Boundary terms in a cluster bound for the t–J model on the cross-linked ladder at n = 1/3

Spin-½ electrons move on an infinite one-dimensional lattice with sites A and B in each cell, and the operators c are projected so that no site is doubly occupied. Each cell's bonds, with the far end's cell offset in brackets, are of three types:
  α (legs): A–A(1), B–B(1), with t = 1, J = 0.4
  β (rungs): A–B, with t = 1, J = 0.4
  γ (diagonals): A–B(1), B–A(1), with t = 0.25, J = 0.03
Each site has five bonds.

  H = Σ_bonds [−t T_ij + J(S_i·S_j − (1/4) n_i n_j)],

with T_ij = Σ_σ (c†_iσ c_jσ + h.c.), n_i = n_i↑ + n_i↓ and S_i the spin at i. There are n = 1/3 electrons per site, or 2/3 per cell, and e is the ground-state energy per site.

Take the cluster A0 B0 A1 B1 A2 B2, with sites numbered 1 to 6 in that order. Sites are named by position, so B1 is site B of cell 1. Which equalities between the means of equivalent operators raise its lower bound on e most, starting from equal weights?

Bounds are rounded outwards (lower ones down, upper ones up). Gaps and percentages come from the printed numbers.

Averaging a ground state over the lattice's symmetries keeps its energy and gives equivalent terms equal means. All sites are equivalent. So if a cluster operator h has the same total coefficient, for each type of term, as one cell of H − μ Σ n_i, then 2e − (2/3)μ = ⟨h⟩, which is at least the lowest level λ of h over all sectors of particle number and Sᶻ. Each bound has its own best μ, and a cluster's means refer to a mixture of the lowest states of h with the right density. The cluster has the bonds α 13 24 35 46, β 12 34 56, γ 14 23 36 45. Equal weights give
  h = −0.5(T_13 + T_24 + T_35 + T_46) − (1/3)(T_12 + T_34 + T_56) − 0.125(T_14 + T_23 + T_36 + T_45) + 0.2(S_1·S_3 + S_2·S_4 + S_3·S_5 + S_4·S_6) − 0.05(n_1 n_3 + n_2 n_4 + n_3 n_5 + n_4 n_6) + (2/15)(S_1·S_2 + S_3·S_4 + S_5·S_6) − (1/30)(n_1 n_2 + n_3 n_4 + n_5 n_6) + 0.015(S_1·S_4 + S_2·S_3 + S_3·S_6 + S_4·S_5) − (3/800)(n_1 n_4 + n_2 n_3 + n_3 n_6 + n_4 n_5) − μ[(1/3)(n_1 + n_2 + n_3 + n_4 + n_5 + n_6)],
and e ≥ −1.0066 at μ ≈ −0.29. The largest sector has 90 states. Some of the means that should agree are (uncertified)
  T_12 0.504, T_34 0.538;
  S_1·S_2 −0.026, S_3·S_4 −0.105;
  n_1 n_2 0.035, n_3 n_4 0.140;
  n_1 0.291, n_3 0.417.

Upper bounds come from trial states. Uncorrelated sites, filled at random, have energy −0.0175. A Fermi sea with one fixed spin direction on each site (a net spin of 0.17 per site) gives e ≤ −0.6963. Matrix-product states of bond dimension 16, 40 and 100 give e ≤ −0.8547, −0.8602 and −0.8611. A gap is the distance from a lower bound to −0.8611, relative to the energy −0.0175 + 0.8611 = 0.8436 gained over the uncorrelated sites.

If operators F and G are equivalent in the lattice, a multiple of F − G may be added to h, and the best one forces ⟨F⟩ = ⟨G⟩. Below, operators are averaged over the permutations generated by (1 2)(3 4)(5 6) and (1 5)(2 6). We write S_ij = ½ c†_i σ c_j + h.c. (σ being the Pauli matrices). For the five types of operator whose means disagree most, among simple ones on up to three orbitals, imposing just the most violated relation gives
  n_3 − n_1, with mean 0.126: e ≥ −0.9922;
  n_3 T_24 − n_1 T_24, with mean 0.110: e ≥ −0.9846;
  n_3 n_4 − n_1 n_2, with mean 0.105: e ≥ −0.9846;
  n_3 T_14 − n_1 T_23, with mean 0.086: e ≥ −0.9846;
  S_1·S_24 − S_3·S_24, with mean 0.083: e ≥ −0.9846.
Each step below makes such trials and keeps the best, reoptimizing all coefficients. An arrow is a translation, and ~ another symmetry.
step | F | G | their sites | ⟨F⟩, ⟨G⟩ before | both after | lower bound | its rise as a share of the starting gap
1 | n_3 T_24 | n_1 T_24 | A1 B0 B1 ~ A0 B0 B1 | 0.220, 0.110 | 0.147 | −0.9846 | 15%
2 | n_3 | n_1 | A1 → A0 | 0.342, 0.329 | 0.333 | −0.9842 | 0.3%
3 | T_12 | T_34 | A0 B0 → A1 B1 | 0.534, 0.528 | 0.535 | −0.9826 | 1.1%

Step 1 brings in operators that h did not contain. Rounded to three decimals, the final certificate, at μ = −1.288, adds to h
  −0.894(n_3 T_24 − n_1 T_24) + 1.93(n_3 − n_1) + 0.917(T_12 − T_34).
With 0, 1, 2, … electrons the lowest levels are about 0.00, −0.78, −1.106, −1.097, −1.076, −0.62, 1.74. The proved minimum gives e ≥ [−1.1065 − 1.288 × 2/3]/2 ≥ −0.9826.

Optimizing the weights of H's terms imposes 4 relations and gives −0.9826. Whole families add next to nothing to that. The trials were of n_k T_ij, S_k·S_ij, n_k n_i n_j and n_k S_i·S_j, alone and in combination.

The gap 0.1215 of the best bound splits among the terms of H by the difference of their uncertified means:
term | coefficient per site | mean in the bound | in the best trial state | part of the gap
T_ij on α bonds | −1 | 0.552 | 0.455 | 0.097
S_i·S_j on α bonds | 0.4 | −0.042 | −0.028 | 0.006
T_ij on γ bonds | −0.25 | 0.503 | 0.420 | 0.021
Six smaller terms, not listed, make up −0.002.

Result: −0.9826 ≤ e ≤ −0.8611, a gap of 14%. The lower bound comes from step 3, as worked above. The best mean-field energy found, −0.6963, is too high by 0.1648 to 0.2863.